Band bottom of a rectangular array of antidots with plane group p2mg

A particle in the infinite continuum has H = −∇²/(4π²) + V. The cell is spanned by perpendicular vectors of lengths 1 and 0.8. With centres in fractional coordinates, V = 1 in discs of radius 0.21 centred at (1/4, 0.15) and (3/4, 0.85); and V = 0 elsewhere. Bound its least energy E₀.

Bounds are rounded outwards (lower ones down, upper ones up), and each term in a sum's upper bound is rounded up. Percentage widths come from the printed numbers.

The discs fill f = 2×π×0.21²/0.8 ≈ 0.34636 of the cell. So ⟨V⟩ ≈ 0.34636, its variance is σ² ≈ 0.22639, and 0 ≤ E₀ ≤ 0.3464. Wave vectors are listed in the reciprocal basis, so exp(2πi G·r) is periodic for integers G = (h, j), and |G|² = h² + 1.5625j². The ground state is periodic, and every wave but the constant has kinetic energy t = |G|² ≥ 1. Temple's bound is ⟨V⟩ − σ²/(1 − ⟨V⟩) ≥ 0.000, no better than min V. Capping all those t at 1 lowers H to 1 + V minus the projector on the constant. So E is a lower bound if 1 + V − E is positive, with harmonic mean at least 1. At E = 0.1915 that mean is 1/(0.34636/1.8085 + 0.65364/0.8085) ≈ 1.00002.

The Fourier coefficients are V(G) = V f F S, where F = 2J₁(x)/x at x = 2π|G| × radius, and S is the mean of exp(−2πi G·r) over the centres. Let w sum |V(G)|² over a set of equivalent G, so that by Parseval the w total σ². Among the first shells, it vanishes for (1, 0) and (3, 0). Off the constant, H ≥ t, so by the Schur complement any E below 1 with Σ w/(t − E) ≤ ⟨V⟩ − E is a lower bound. Try E = 0.261, with F and w calculated from unrounded values:

G | count | t | x | F | S | w | w/(t − 0.261) ≤
(0, 1) | 2 | 1.5625 | 1.65 | 0.696 | 0.588 | 0.04020 | 0.03089
(1, 1) | 4 | 2.5625 | 2.11 | 0.537 | −0.809 | 0.09053 | 0.03934
(2, 0) | 2 | 4 | 2.64 | 0.348 | −1 | 0.02913 | 0.00780
(2, 1) | 4 | 5.5625 | 3.11 | 0.190 | −0.588 | 0.00601 | 0.00114
(0, 2) | 2 | 6.25 | 3.30 | 0.134 | −0.309 | 0.000412 | 0.00007
(1, 2) | 4 | 7.25 | 3.55 | 0.065 | −0.951 | 0.00183 | 0.00027

The remaining 0.0583, or 26% of σ², has t ≥ 10.25 and adds at most 0.00584. The total, 0.08535, is under ⟨V⟩ − E ≥ 0.08536, so E₀ ≥ 0.261, which beats 0.1915.

Now keep all waves below t = Λ, and write [g] for a function's matrix in them. Schur's bound subtracts ([V²] − [V]²)/(Λ − E) from [V]. Capping the kinetic energy at Λ replaces [V] by [1/(Λ + V − E)]⁻¹ − Λ + E, since a positive g is at least [1/g]⁻¹. Either way, E is a lower bound if t plus that matrix has no eigenvalue below E.

waves | Λ | Ritz (upper) | Schur | capped | width/(⟨V⟩ − E₀) | time
1 | 1 | 0.35 | 0.09 | 0.19 | 248% | 3 ms
9 | 4 | 0.290 | 0.269 | 0.271 | 29% | 3 ms
23 | 10.25 | 0.2838 | 0.2785 | 0.2788 | 7.8% | 4 ms
71 | 29 | 0.28214 | 0.28121 | 0.28123 | 1.4% | 11 ms
199 | 80.6 | 0.28192 | 0.28171 | 0.28171 | 0.33% | 54 ms
603 | 239 | 0.281859 | 0.281818 | 0.281818 | 0.064% | 0.7 s

So 0.281818 ≤ E₀ ≤ 0.281859. The table's percentages take ⟨V⟩ − E₀ as 0.064501. From 71 waves on, the width falls about as Λ^−1.5. The Ritz state has kinetic energy 0.057, and 23% of its weight in the discs, which fill 35%.

Second-order perturbation theory has Σw/t ≈ 0.02573 + 0.03533 + 0.00728 + 0.00108 + 0.00007 + 0.00025, plus at most 0.00569. Its energy, in [0.2709, 0.2767], is provably too low.

At other strengths:

V scaled by | ⟨V⟩ | capped, one wave | E₀ from 199 waves
−1 | −0.3464 | −0.5886 | [−0.42292, −0.42264]
0.25 | 0.0866 | 0.0736 | [0.08219, 0.08221]
1 | 0.3464 | 0.1915 | [0.28171, 0.28192]
4 | 1.3854 | 0.2944 | [0.6790, 0.6810]